Proving the ground-state spin of two tetrahedra that share a corner as a site energy varies

The seven sites have one orbital each, and the 12 bonds are 1–2–3–4, 5–6–7, 1–3, 1–4, 1–5, 1–6, 1–7, 2–4 and 5–7. The Hamiltonian is H = −t Σ hᵢⱼ + U Σ nᵢ↑nᵢ↓, where hᵢⱼ = Σσ (c†ᵢσ cⱼσ + h.c.) hops along a bond. Here t = 1 and U = 4, so energies are in units of t.

Let H(λ) be this Hamiltonian with the energy of sites 2, 3 and 4 raised by λ. E(S) is the finite model's lowest energy with seven electrons and total spin S. Which spin is lowest at each point of 0.5 ≤ λ ≤ 6?

Lower bounds are rounded down, intervals where the spin is proved are rounded inwards, and those that contain a crossing outwards. Percentages come from the printed intervals.

Values on a grid prove nothing in between, but each E is a minimum of functions linear in λ, and so is concave. It therefore lies above the chord through any two lower bounds, between their points, and below the straight line ⟨H(λ)⟩ of any one trial state, whose slope is that state's occupation of the shifted sites. The lower bounds below come from verified Cholesky factorizations (the numbers of multiplets are 784 for S = 1/2 and 392 for S = 3/2; 2.0 s in all), and the lines from the lowest state at each point, rounded upwards.

λ | E(1/2) ≥ | line above E(1/2) | E(3/2) ≥ | line above E(3/2) | other spins ≥
0.5 | −2.5900 | −4.061 + 2.9422λ | −2.5035 | −3.8982 + 2.7897λ | −1.3485
1 | −1.1329 | −4.0185 + 2.8858λ | −1.1237 | −3.8508 + 2.7273λ | 0.1663
1.2 | −0.5863 | −3.7864 + 2.6668λ | −0.5811 | −3.8181 + 2.6976λ | 0.7663
1.5 | 0.2063 | −3.718 + 2.6163λ | 0.2208 | −3.7502 + 2.6474λ | 1.6601
1.7 | 0.7259 | −3.6588 + 2.5794λ | 0.7466 | −3.6906 + 2.6102λ | 2.2518
1.8 | 0.9829 | −3.6249 + 2.56λ | 0.9928 | −2.4534 + 1.9147λ | 2.5464
2 | 1.4908 | −3.5481 + 2.5196λ | 1.3751 | −2.4401 + 1.9077λ | 3.1329
4 | 5.3765 | −1.4957 + 1.7181λ | 5.0869 | −2.0507 + 1.7845λ | 7.7391
4.8 | 6.4432 | 0.8427 + 1.1668λ | 6.4796 | −1.6435 + 1.6924λ | 9.3953
6 | 7.6351 | 2.5568 + 0.8464λ | 8.4025 | −0.6311 + 1.5057λ | 11.8460

The lines above E(3/2) from λ = 2 and 4 meet at λ ≈ 3.1607, at a height of 3.5896. The nearest rival chord, under E(1/2), is at 3.7459 there and clears both ends too, so S = 3/2 on that whole interval. Between λ = 1.2 and 1, the chord under E(3/2) minus the line −3.7864 + 2.6668λ above E(1/2) goes from 0.00514 to −0.0041, which gives S = 1/2 from 1.2 down to 1.089. Between λ = 4 and 4.8, the chord under E(1/2) minus the line −2.0507 + 1.7845λ above E(3/2) goes from 0.2892 to −0.0717, which gives S = 3/2 from 4 up to 4.641. The points were chosen one at a time, each near the middle of a long stretch that was still open. Using every interval's chords and the lines from its two ends, they decide this much:

point added | proved | share of the range left open
0.5 and 6 | S = 1/2 on (0.5, 0.59) and (5.33, 6) | 86%
4 | S = 1/2 on (0.5, 0.61) and (5.06, 6); S = 3/2 on (3.42, 4.44) | 62%
2 | S = 1/2 on (0.5, 0.74) and (5.06, 6); S = 3/2 on (1.86, 4.44) | 32%
1.5 | S = 1/2 on (0.5, 0.89), (1.37, 1.54) and (5.06, 6); S = 3/2 on (1.83, 4.44) | 25%
4.8 | S = 1/2 on (0.5, 0.89), (1.37, 1.54) and (4.74, 6); S = 3/2 on (1.83, 4.69) | 15%
1.2 | S = 1/2 on (0.5, 0.94), (1.14, 1.54) and (4.74, 6); S = 3/2 on (1.83, 4.69) | 9.8%
1.7 | S = 1/2 on (0.5, 0.94), (1.14, 1.74) and (4.74, 6); S = 3/2 on (1.83, 4.69) | 6.2%
1 | S = 1/2 on (0.5, 1.05), (1.09, 1.74) and (4.74, 6); S = 3/2 on (1.83, 4.69) | 3.3%
1.8 | S = 1/2 on (0.5, 1.052), (1.089, 1.814) and (4.737, 6); S = 3/2 on (1.817, 4.697) | 1.5%

The doublet and the quartet cross somewhere in 1.814 ≤ λ ≤ 1.817. At λ = 1.8 their lines' slopes are 2.56 and 1.9147, so raising λ favours the quartet. The quartet and the doublet cross somewhere in 4.697 ≤ λ ≤ 4.737. At λ = 4.8 their lines' slopes are 1.6924 and 1.1668, so raising λ favours the doublet.